A Delsarte–Yudin test of 4 mutually unbiased bases in dimension 8 as a ground state of 1/r⁶ on ℂP⁷

N = 32 pure states of a system with 8 levels act as classical particles. Unit vectors x and y have the distance r = √(1 − |⟨x,y⟩|²). The energy E sums 1/r⁶ over all 496 pairs, and E₀ is its minimum. The candidate is 4 of the 9 mutually unbiased bases that are known to exist here.

Bounds are rounded outwards (lower ones down, upper ones up). Unlike other decimals, differences from a bound (also as percentages) use its printed value.

A vector is orthogonal to the 7 others of its basis, and has squared overlap 1/8 with the 24 in other bases.

With t = |⟨x,y⟩|², a pair has f(t) = 1/(1 − t)³. The zonal polynomials of ℂP⁷ are P₁ = (8t − 1)/7, P₂ = (45t² − 18t + 1)/28, P₃ = (220t³ − 165t² + 30t − 1)/84, … Decimals are calculated from unrounded values, and then rounded.
t | partners n | f | P₁ | P₂ | P₃
0 | 7 | 1 | −1/7 | 1/28 | −1/84
1/8 | 24 | 512/343 | 0 | −5/256 | 11/1536
So E/N = ½ Σ n f = 14689/686. The candidate's structure factors S_k = 1 + Σ n P_k are S₁ = 0, S₂ = 25/32, S₃ = 209/192, so it's a 1-design. Any configuration's S_k are sums of squares, and for h = Σ c_k P_k,
2E/N = 32c₀ − h(1) + Σ n (f − h) + Σ_(k≥1) c_k S_k.
A bound needs h ≤ f and c₁, c₂, … ≥ 0.

Interpolating f at its own 0, 1/8, 1/8 gives Newton coefficients 1, 1352/343, 22592/2401, and h = 4961/3087 + (9798/1715) P₁ + (90368/15435) P₂. It proves E₀/N ≥ 19.125, and misses the candidate by (c₂S₂)/2 ≈ 2.29.

With S₁ = 0 the 31 partners have the mean t = 3/31, so Jensen's inequality suggests a tangent there. At t = 3/31, f = 29791/21952 and f′ = 4.5075, so the tangent is h = 148955/100352 + 3.94406 P₁. The slack f − h = (961/614656)(t − 3/31)²(5403 − 7502t + 2883t²)/(1 − t)³ is nonnegative on [0, 1). Hence E₀/N ≥ (32c₀ − h(1))/2 = (32 × 148955/100352 − 29791/5488)/2, and
21.035 ≤ E₀/N ≤ 21.413.

These bounds differ by 0.378, which is 6.6% of the 5.71 saved over random positions. Of the slack, 73.3% comes from t = 0 and 26.7% from t = 1/8. The candidate is not a ground state: numerical descent reaches a verified E/N ≤ 21.051, which is below the candidate's E/N by 0.362, or 96% of the gap. So 21.035 ≤ E₀/N ≤ 21.051.